Contact forces on a line: energy bounds for AABB and AAABB with masses 1 : 3

Particles on a continuous line, at zero total momentum, have H = Σpᵢ²/2mᵢ − Σgᵢⱼ δ(xᵢ − xⱼ), with ħ = 1, masses m_A = 1 and m_B = 3, and couplings g_AA = 3, g_AB = 4 and g_BB = 0. Like particles are bosons. Bound the bottom E of the spectrum of AABB and AAABB, and test its stability.

Bounds given as decimals are rounded outwards (lower ones down, upper ones up), and decimal values of ε down. Percentages come from the printed numbers.

Pairs. If the kinetic energy is shared out as Σaᵢⱼpᵢⱼ², with pᵢⱼ conjugate to xᵢ − xⱼ, each attractive pair contributes at least −g²/4a. With μ the reduced mass, the naive a = 1/[2μ(N − 1)], for N particles, drops the pairs' overall motion, and Hall and Post's a = (mᵢ + mⱼ)/(2μΣm) does not. Their optimized version also mixes spectators' momenta into each pᵢⱼ (particles are numbered alphabetically). Percentages are gaps to the best upper bound, relative to its size.
For AABB, the attractive pairs AA and AB get a = (1/3, 2/9) and E ≥ −27/4 + 4 × (−18) = −315/4 (100%), or a = (1/4, 1/3) and E ≥ −9 + 4 × (−12) = −57 (45%). With p₁₂ = (p₁ − p₂)/2 and p₁₃ = (p₁ − p₃)/2 − (25/181)p₂ − (17/362)p₄, the shares can be a = (0.34268, 0.40355), rounded down, and E ≥ −46.22 (18%).
For AAABB, the attractive pairs AA and AB get a = (1/4, 1/6) and E ≥ 3 × (−9) + 6 × (−24) = −171 (118%), or a = (2/9, 8/27) and E ≥ 3 × (−81/8) + 6 × (−27/2) = −891/8 (42%). With p₁₂ = (p₁ − p₂)/2 and p₁₄ = (p₁ − p₄)/2 − (8/49)(p₂ + p₃) − (9/98)p₅, the shares can be a = (0.27604, 0.33297), rounded down, and E ≥ −96.54 (23%).

Orderings. Cut space into the orderings of the particles, and split each contact's g into shares y and y′ for the two orderings that meet there. In one ordering, give the particles numbers u that step up by y from left to right. Completing the squares |∂ᵢΨ + 2mᵢuᵢΨ|², with Σmu shifted to 0, absorbs those shares and leaves the energy ε = −2[Σmu² − (Σmu)²/Σm], so E ≥ min ε. One choice is y = g/2. Another is Barta's, 2mᵢuᵢ = −∂ᵢ ln ψ for ψ = exp(−Σκᵢⱼ|xᵢ − xⱼ|) with κ = μg, and then ε is ψ's local energy. Mirror images are counted together.
For AABB, κ = 3/2 (AA), 3 (AB) and 0 (BB).
ordering | ε for y = g/2 | 2mu from ψ | its ε
AABB | −399/16 | −15/2, −9/2, 6, 6 | −201/4
ABAB | −76 | −15/2, 0, 3/2, 6 | −141/4
ABBA | −16 | −15/2, 0, 0, 15/2 | −225/4
BAAB | −93 | −6, −3/2, 3/2, 6 | −57/4
Halving is limited by BAAB, where u = (0, 2, 7/2, 11/2) and E ≥ −2[107 − 22²/8] = −93 (137%). Barta's choice is limited by ABBA, and gives E ≥ −225/4 (43%).
For AAABB, κ = 3/2 (AA), 3 (AB) and 0 (BB).
ordering | ε for y = g/2 | 2mu from ψ | its ε
AAABB | −58 | −9, −6, −3, 9, 9 | −90
AABAB | −1084/9 | −9, −6, 3, 3, 9 | −78
AABBA | −340/9 | −9, −6, 3, 3, 9 | −102
ABAAB | −1198/9 | −9, −3, 0, 3, 9 | −60
ABABA | −112 | −9, −3, 0, 3, 9 | −84
BAAAB | −156 | −9, −3, 0, 3, 9 | −36
Halving is limited by BAAAB, where u = (0, 2, 7/2, 5, 7) and E ≥ −2[753/4 − (63/2)²/9] = −156 (99%). Barta's choice is limited by AABBA, and gives E ≥ −102 (30%).

Best shares. Maximizing min ε, with y + y′ ≥ g at each contact, is a convex problem, whose solution is rounded here. The last column compares its multipliers with the orderings' probabilities in the best one-term trial state, each rounded so that they add up to 1. For AABB:
ordering | y | ε | probability
AABB | 1.5, 2.81, 0 | −40.28 | 0.320 / 0.288
ABAB | 2.97, 1.19, 0.83 | −40.38 | 0.335 / 0.355
ABBA | 3.17, 0, 3.17 | −40.20 | 0.235 / 0.198
BAAB | 1.03, 1.5, 1.03 | −40.28 | 0.110 / 0.159
So E ≥ −40.38, and with six decimals in y, E ≥ −40.29 (2.6%, 0.09 s).
For AAABB:
ordering | y | ε | probability
AAABB | 1.5, 1.5, 2.7, 0 | −79.56 | 0.162 / 0.152
AABAB | 1.5, 2.85, 1.3, 0.61 | −79.36 | 0.191 / 0.196
AABBA | 1.5, 3.06, 0, 3.39 | −79.33 | 0.287 / 0.253
ABAAB | 3.08, 1.15, 1.5, 0.79 | −79.58 | 0.172 / 0.196
ABABA | 3.21, 0.94, 0.94, 3.21 | −79.50 | 0.137 / 0.127
BAAAB | 0.92, 1.5, 1.5, 0.92 | −79.28 | 0.051 / 0.076
So E ≥ −79.58, and with six decimals in y, E ≥ −79.44 (1.3%, 0.03 s).

Upper bounds. The state exp(−Σ c × gap between neighbours) is continuous if each rate c depends only on the two groups that the gap separates, and an ordering then has weight Π1/c, as does its mirror image.
For AABB, ψ has c = 15/2 (A|ABB), 6 (B|AAB), 12 (AA|BB) and 15/2 (AB|AB), and the weighted mean of its ε gives E ≤ −37.00. Rates (6.9, 7.7, 11, 8.9) give −38.82, and a sum of six such terms gives −39.28 (1.1 s).
For AAABB, ψ has c = 9 (A|AABB), 9 (B|AAAB), 15 (AA|ABB), 12 (AB|AAB) and 18 (BB|AAA), and the weighted mean of its ε gives E ≤ −2340/31. Rates (8.5, 11, 14, 14, 18) give −77.68, and a sum of six such terms gives −78.42 (1.9 s).

Result. The same method bounds the fragments, whose energies are the break-up thresholds. For AABB, −40.29 ≤ E ≤ −39.28. The thresholds obey E(AAB) ≥ −18.49, E(ABB) ≥ −14.45, E(AB) + E(AB) ≥ −12.00 and E(BB) + E(AA) ≥ −2.25, so AABB is stable by at least 20. For AAABB, −79.44 ≤ E ≤ −78.42. The thresholds obey E(AABB) ≥ −40.29, E(AAAB) ≥ −39.69, E(AAB) + E(AB) ≥ −24.49 and E(ABB) + E(AA) ≥ −16.70, and the rest are no lower than the last, so AAABB is stable by at least 38.